The saturation field of the spin-1 XX two-leg ladder with biquadratic exchange

Each cell n ∈ ℤ has spins aₙ and bₙ of length 1 (ħ = 1), and

H = H₀ − h Sᶻ_total, with H₀ = Σₙ [aˣₙaˣₙ₊₁ + aʸₙaʸₙ₊₁ + bˣₙbˣₙ₊₁ + bʸₙbʸₙ₊₁ + aˣₙbˣₙ + aʸₙbʸₙ − 0.5 [(aₙ·aₙ₊₁)² + (bₙ·bₙ₊₁)²]].

Bracket h_sat, the least h at which the polarized state is a ground state.

Bounds and percentage ranges are rounded outwards (lower ends down, upper ends up). Excesses come from the printed numbers.

The polarized state has ⟨H₀⟩ = −1 per cell. A magnon (one spin lowered by a step) of momentum k costs an eigenvalue of h + T, where the Hermitian matrix T has

T_aa = 2 cos k, T_bb = 2 cos k, T_ab = 1.

With u = cos k, det(h + T) = (h + 2u − 1)(h + 2u + 1). This is (h + 1)(h + 3) at k = 0 and (h − 3)(h − 1) at k = π. Over all k, the largest root in h occurs at k = π. Below it a magnon lowers the energy, so h_sat ≥ h₁ = 3, where det(h + T) = 4(u + 1)(u + 2).

N magnons that change H₀ by E prove h_sat ≥ −E/N. A site named twice is lowered twice. Each row below limits the span from the first magnon to the last, in sites ordered a₁, b₁, a₂, …, which cramps the larger N.

N | greatest span | states | momentum | mean span | h_sat ≥ | above h₁?
2 | 48 | 98 | 0 | 3.4 | 3.0916 | yes
3 | 24 | 648 | π | 8.0 | 3.0956 | yes
4 | 12 | 860 | 0 | 7.0 | 3.0319 | yes
5 | 8 | 756 | π | 5.8 | 2.7635 | no
6 | 6 | 432 | 0 | 5.0 | 2.2685 | no

A matrix-product state of bond dimension 16 has ⟨H₀⟩ ≤ −2.46814 and ⟨Sᶻ⟩ ≥ 1.53172 per cell, which gives h_sat ≥ (−1 + 2.46814)/(2 − 1.53172) ≥ 3.1351.

From above, H is the sum of the translates of

K = aˣ₁aˣ₂ + aʸ₁aʸ₂ + bˣ₁bˣ₂ + bʸ₁bʸ₂ + (1/2) (aˣ₁bˣ₁ + aʸ₁bʸ₁ + aˣ₂bˣ₂ + aʸ₂bʸ₂) − (1/2) [(a₁·a₂)² + (b₁·b₂)²] − h[(1/2) (aᶻ₁ + aᶻ₂ + bᶻ₁ + bᶻ₂)],

whose polarized state lies below all its states with 1, 2, 3 and 4 magnons beyond h ≈ 3.000, 3.400, 3.136 and 3.014 respectively (no larger number needs more than the highest of these), so h_sat ≤ 3.400. Longer runs of sites, and added terms that cancel between translates, give these upper bounds:

best cluster tried of each length | equal shares | best terms added | excess over 3.1351 | time
a₁…b₂ | 3.400 | 3.400 | 8.4% | 0.06 s
a₁…a₃ | 3.503 | 3.326 | 6.1% | 0.1 s
a₁…b₃ | 3.461 | 3.254 | 3.8% | 1 s

So 3.1351 ≤ h_sat ≤ 3.254, which exceeds h₁ by 4.5 to 8.5%. The lower bound comes from the matrix-product state, and the upper from the row a₁…b₃, by separate certificates that are not printed.

With coupling g on (aₙ·aₙ₊₁)² + (bₙ·bₙ₊₁)², and 2, 3 and 4 magnons kept within spans of only 32, 16 and 10 sites, which can understate or hide their binding:

g | h₁ | reached at | from 2 to 4 magnons | best upper bound on a₁…b₃
−0.25 | 3 | k = π | not needed | 3.0001
−0.75 | 3 | k = π | 3.3958 (N = 2) | 3.6455
−1 | 3 | k = π | 3.8326 (N = 2) | 4.1097
−1.5 | 3 | k = π | 4.8912 (N = 2) | 5.1695
−2 | 3 | k = π | 6.0494 (N = 2) | 6.3168